Completing the square for an inverse-square-plus-linear potential in three dimensions

(a) A particle in three dimensions has H = −∇² + V with V = 4r + 2/r² (ħ²/2m = 1). E₀ is its lowest energy. Bound E₀ from below by factorizing H, and from above by a trial state.
(b) A particle in three dimensions has H = −∇² + V with V = 4r + 4/r² (ħ²/2m = 1). E₀ is its lowest energy with angular momentum ℓ = 1. The rest is as in (a).
(c) A particle in three dimensions has H = −∇² + V with V = 4r + 8/r² (ħ²/2m = 1). E₀ is its lowest energy with angular momentum ℓ = 3. The rest is as in (a).

Bounds are rounded outwards (lower ones down, upper ones up). Gaps, and the percentages by which bounds miss, come from the rounded numbers as printed.

(a) The ground state has no node, so work among radial states. Here ∇²ψ = ψ″ + 2ψ′/r, with weight r².

For real W(r), integrating ‖ψ′ + Wψ‖² by parts gives H = A†A + U, with A = d/dr + W and U = V + div W − W², where div W = W′ + 2W/r (it is enough to treat ψ that vanish near r = 0). As A†A ≥ 0, E₀ ≥ inf U, and a number lies under U if the difference can be written with no negative term.

With W = a, U = 4r − a² + 2a/r + 2/r², and inf U is largest near a = 0.874. For W = 1,
  div W = 2/r and W² = 1
  U = 4r − 1 + 2/r + 2/r²
  r²(U − 41/6) = 4r³ − 47r²/6 + 2r + 2 = (r − 7/6)²(4r + 22/15) + (1/30)(r − 1/3)² ≥ 0
so E₀ ≥ 41/6 > 6.833.

With W = b + a/r, U = 4r − b² + (2b − 2ab)/r + (−a² + a + 2)/r², and inf U is largest near a = −1.00 and b = 1.59. For W = 3/2 − 1/r,
  div W = 3/r − 1/r² and W² = 9/4 − 3/r + 1/r²
  U = 4r − 9/4 + 6/r
  r(U − 15/2) = 4r² − 39r/4 + 6 = 4(r − 39/32)² + 15/256 ≥ 0
so E₀ ≥ 15/2 = 7.5.

Upper bound. The mean energy of any trial state is at least E₀. The state ψ = r e^(−a²r²/2) has ⟨rⁿ⁺²⟩/⟨rⁿ⟩ = (n + 5)/(2a²) and ⟨r⟩ = 8/(3√π·a), and kinetic energy 7a²/6. So ⟨H⟩ = 7a²/6 + 32/(3√π·a) + 4a²/3, which has a minimum near a = 1.06, and a = 11/10 gives E₀ ≤ 847/600 + 320/(33√π) + 121/75 < 8.496.

So 7.500 ≤ E₀ ≤ 8.496, a gap of 40% of the zero-point energy (2.47). Numerically (uncertified) E₀ ≈ 8.4698. On the same scale the lower bounds 6.833 and 7.500 miss it by 66% and 39%, and the upper by 1.1%. In the numerical state, and for the last W, ⟨A†A⟩ makes up 20% of E₀ − 15/2 and ⟨U − 15/2⟩ the other 80%.

(b) Writing ψ = rYf(r), with Y a spherical harmonic, makes f a radial function in 5 dimensions, with ∇²f = f″ + 4f′/r and weight r⁴.

For real W(r), integrating ‖f′ + Wf‖² by parts gives H = A†A + U, with A = d/dr + W and U = V + div W − W², where div W = W′ + 4W/r (it is enough to treat f that vanish near r = 0).

With W = a, U = 4r − a² + 4a/r + 4/r², and inf U is largest near a = 1.26. For W = 1,
  div W = 4/r and W² = 1
  U = 4r − 1 + 4/r + 4/r²
  r²(U − 28/3) = 4r³ − 31r²/3 + 4r + 4 = (r − 3/2)²(4r + 5/3) + 1/4 ≥ 0
so E₀ ≥ 28/3 > 9.333.

Upper bound. The state f = r e^(−a²r²/2) has ⟨rⁿ⁺²⟩/⟨rⁿ⟩ = (n + 7)/(2a²) and ⟨r⟩ = 16/(5√π·a), and kinetic energy 19a²/10. So ⟨H⟩ = 19a²/10 + 64/(5√π·a) + 8a²/5, which has a minimum near a = 1.01, and a = 1 gives E₀ ≤ 19/10 + 64/(5√π) + 8/5 = 7/2 + 64/(5√π) < 10.722.

So 9.333 ≤ E₀ ≤ 10.722, a gap of 44% of the height above the bottom of the well (3.15). Numerically (uncertified) E₀ ≈ 10.7047. On the same scale the lower bound misses it by 44%, and the upper by 0.55%. In the numerical state, ⟨A†A⟩ makes up 30% of E₀ − 28/3 and ⟨U − 28/3⟩ the other 70%.

(c) Writing ψ = r³Yf(r), with Y a spherical harmonic, makes f a radial function in 9 dimensions, with ∇²f = f″ + 8f′/r and weight r⁸.

For real W(r), integrating ‖f′ + Wf‖² by parts gives H = A†A + U, with A = d/dr + W and U = V + div W − W², where div W = W′ + 8W/r (it is enough to treat f that vanish near r = 0).

With W = a, U = 4r − a² + 8a/r + 8/r², and inf U is largest near a = 1.75. For W = 2,
  div W = 16/r and W² = 4
  U = 4r − 4 + 16/r + 8/r²
  r²(U − 341/25) = 4r³ − 441r²/25 + 16r + 8 = (r − 12/5)²(4r + 1) + (14/25)(r − 2)² ≥ 0
so E₀ ≥ 341/25 = 13.64.

Upper bound. The state f = r e^(−a²r²/2) has ⟨rⁿ⁺²⟩/⟨rⁿ⟩ = (n + 11)/(2a²) and ⟨r⟩ = 256/(63√π·a), and kinetic energy 67a²/18. So ⟨H⟩ = 67a²/18 + 1024/(63√π·a) + 16a²/9, which has a minimum near a = 0.941, and a = 15/16 gives E₀ ≤ 1675/512 + 16384/(945√π) + 25/16 < 14.616.

So 13.640 ≤ E₀ ≤ 14.616, a gap of 19% of the height above the bottom of the well (5.08). Numerically (uncertified) E₀ ≈ 14.6010. On the same scale the lower bound misses it by 19%, and the upper by 0.30%. In the numerical state, ⟨A†A⟩ makes up 31% of E₀ − 341/25 and ⟨U − 341/25⟩ the other 69%.